The second electron miniband of an InGaAs-based superlattice with four layers in 16 nm

At zero in-plane momentum, an electron's envelope u(z) has H = −(d/dz) p (d/dz) + V, with p = (38.1/m) meV nm² for a relative mass m. These model layers repeat without end:

layer | material | d (nm) | V (meV) | m
1 | In0.52Al0.48As | 1.5 | 520 | 0.075
2 | In0.53Ga0.47As | 6 | 0 | 0.043
3 | In0.52Al0.48As | 2.5 | 520 | 0.075
4 | In0.53Ga0.47As | 6 | 0 | 0.043

Enclose miniband 2 for all Bloch vectors, in meV.

All bounds are rounded outwards (lower ones down, upper ones up). Widths, gaps and percentages come from the printed bounds.

A free (Neumann) cut lets u jump, so it can only lower the levels. A hard (Dirichlet) one forces u = 0, and can only raise them. Neither leaves any dependence on the Bloch vector. Cutting all four interfaces leaves boxes with levels V + p(jπ/d)², from j = 0 if free and j = 1 if hard. Here p ≈ 508.0, 886.0, 508.0, 886.0 and pπ²/d² ≈ 2228, 242.9, 802.2, 242.9. Rounded outwards, the free levels start 0, 0, 242 and the hard ones 243, 243, 972.

Cutting through the middles of layers 1 and 3 leaves two wells.

between layers | lowest free levels ≥ | lowest hard levels ≤
1 and 3 | 79.3, 338.4 | 120.7, 498.3
3 and 1 | 79.3, 338.4 | 120.7, 498.3

Sorted, these put miniband 2 in [79.3, 120.7] and miniband 3 above 338.4, which proves a gap between them.

Each level is certified by a count. A layer's solution with end values u and w gives ⟨H − E⟩ = a(u² + w²) − 2buw, where q = √(|E − V|/p), a = pq cot qd and b = pq/sin qd (hyperbolic if E < V). Adding these forms gives an exact Schur complement, a cyclic matrix in which neighbouring interfaces couple by −b (the last by +b if u is antiperiodic). So the levels below E number Σ ⌊qd/π⌋, over layers with E > V, plus that matrix's negative pivots (Wittrick–Williams).

By Floquet theory the bottom of miniband 2 is the second antiperiodic level. At E = 106, with p and q unrounded in the later columns:

layer | E − V | q | qd | a | b
1 | −414 | 0.9028 | 1.354 | 524.10 | 253.70
2 | 106 | 0.3459 | 2.075 | −169.21 | 350.08
3 | −414 | 0.9028 | 2.257 | 468.76 | 97.07
4 | 106 | 0.3459 | 2.075 | −169.21 | 350.08

From the interface before layer 1, the diagonal is 354.89, 354.89, 299.55, 299.55 and the corner entry 350.08. These rounded entries have pivots 355, 174, −407, 2.2, of the same signs as the exact ones, so the count is 0 + 1 = 1 and the bottom is above 106.

The top of miniband 2 is the second periodic level. At E = 120.7:

layer | E − V | q | qd | a | b
1 | −399.3 | 0.8866 | 1.330 | 518.15 | 256.19
2 | 120.7 | 0.3691 | 2.215 | −245.38 | 408.85
3 | −399.3 | 0.8866 | 2.216 | 461.21 | 99.36
4 | 120.7 | 0.3691 | 2.215 | −245.38 | 408.85

From the interface before layer 1, the diagonal is 272.77, 272.77, 215.83, 215.83 and the corner entry −408.85. These rounded entries have pivots 273, 32.2, −4983, −1.6, of the same signs as the exact ones, so the count is 0 + 2 = 2 and the top is below 120.7.

Bisecting on the same count gives the levels for each choice of cut:

cut at | bottom ≥ | top ≤ | excess over the last row's width | time
every interface | 0 | 243 | 1568% | –
every barrier | 79.3 | 120.7 | 184% | 0.2 s
middle of layer 1 only | 88.8 | 120.7 | 119% | 69 ms on average
middle of layer 2 only | 97 | 338 | 1554% | –
middle of layer 3 only | 106.09 | 120.66 | none to these digits | –
middle of layer 4 only | 97 | 338 | 1554% | –
no cut | 106.09 | 120.66 | – | 44 ms

With no cut, the bottom is also at most 106.10 and the top at least 120.65, so the width lies in [14.55, 14.57]. Miniband 1 ends in [88.81, 88.82], so the gap below lies in [17.27, 17.29]. Miniband 3 starts in [338.48, 338.49], so the gap above lies in [217.82, 217.84].